A renormalized lower bound for a spin-½ chain with XYY, YYX, YXY, XZ and ZX terms

Each site n ∈ ℤ has a spin ½, with Pauli matrices Xₙ, Yₙ, Zₙ, and

H = Σₙ [XₙYₙ₊₁Yₙ₊₂ + YₙYₙ₊₁Xₙ₊₂ − YₙXₙ₊₁Yₙ₊₂ + 0.5 (XₙZₙ₊₁ + ZₙXₙ₊₁)].

Bound the ground-state energy per site, e, by consistent marginals that a matrix-product tensor compresses.

Bounds are rounded outwards (lower ones down, upper ones up). Gaps come from the printed numbers.

Take the matrix-product state with A(↑) = [[9, 3], [−3, −3]] and A(↓) = [[−5, 6], [−6, −2]]. On the entries 11, 12, 22 of a symmetric M, its transfer map M → ΣAMAᵀ is [[106, −6, 45], [3, −62, −21], [45, 42, 13]], with leading eigenvalue 123.94. Contracting with the left and right fixed points [[0.717, 0.020], [0.020, 0.283]] and [[0.717, −0.020], [−0.020, 0.283]] (shown rounded) gives ⟨XₙYₙ₊₁Yₙ₊₂⟩ = −0.4275, ⟨YₙYₙ₊₁Xₙ₊₂⟩ = −0.4275, ⟨YₙXₙ₊₁Yₙ₊₂⟩ = 0.1204, ⟨XₙZₙ₊₁⟩ = −0.5371 and ⟨ZₙXₙ₊₁⟩ = −0.5371, so e ≤ −1.512. Bond dimension χ = 48 gives e ≤ −1.765. The best product state found has −1.203, which puts the correlation energy at about 0.562. Gaps to −1.765, in brackets below, are fractions of that.

Minimizing the energy over density matrices of a window whose left and right marginals agree gives e ≥ −3.156 on 3 sites (248%), −2.001 on 4 (42%), −1.990 on 5 (40%), −1.990 on 6 (40%) and −1.843 on 7 (14%), the last in 3 s.

Beyond six sites, keep only ω = (1⊗W⊗1)ρ(1⊗W⊗1)ᵀ, of side 4χ², where W sends the inner spins to the product of their matrices: ↑↑ → [[72, 18], [−18, 0]], ↑↓ → [[−63, 48], [33, −12]], ↓↑ → [[−63, −33], [−48, −12]], ↓↓ → [[−11, −42], [42, −32]], and so on. If R and L multiply in one more spin's matrix on the right and on the left, the next length's ω′ ⪰ 0 has tr_right ω′ = (1⊗R)ω(1⊗R)ᵀ and tr_left ω′ = (L⊗1)ω(L⊗1)ᵀ. The true state meets all these conditions whatever the tensor, so each entry below is a lower bound on e. A column ends when it stalls, closes the gap or grows costly.

sites | side of ρ | the tensor above | a χ = 3 tensor with energy −1.652 | a χ = 4 tensor with energy −1.729
8 | 256 | −1.855 (16%), 0.4 s | −1.844 (14%), 1 s | −1.839 (13%), 3 s
12 | 4096 | −1.853 (16%), 0.6 s | −1.824 (10%), 2 s | −1.812 (8.4%), 14 s
16 | 65536 | −1.852 (15%), 0.8 s | −1.817 (9.3%), 3 s | −1.795 (5.3%), 20 s
24 | 2²⁴ | not run | −1.815 (8.9%), 4 s | −1.791 (4.6%), 35 s
32 | 2³² | not run | −1.815 (8.9%), 7 s | not run

Compression leaves a gap of 0.026 at best in this table, 3.0 times smaller than the 0.078 of seven full sites. A random χ = 2 tensor gives −1.955 (34%) on 12 sites. Altogether −1.791 ≤ e ≤ −1.765. The lower bound comes from the table's entry for 24 sites and χ = 4, and the upper from the state with χ = 48, by separate certificates that are not printed.

uncertified mean | optimum on 24 sites, χ = 4 | a trial state of large χ
XₙYₙ₊₁Yₙ₊₂ | −0.4709 | −0.4611
YₙYₙ₊₁Xₙ₊₂ | −0.4709 | −0.4611
YₙXₙ₊₁Yₙ₊₂ | 0.5859 | 0.5435
XₙZₙ₊₁ | −0.2630 | −0.2996
ZₙXₙ₊₁ | −0.2630 | −0.2996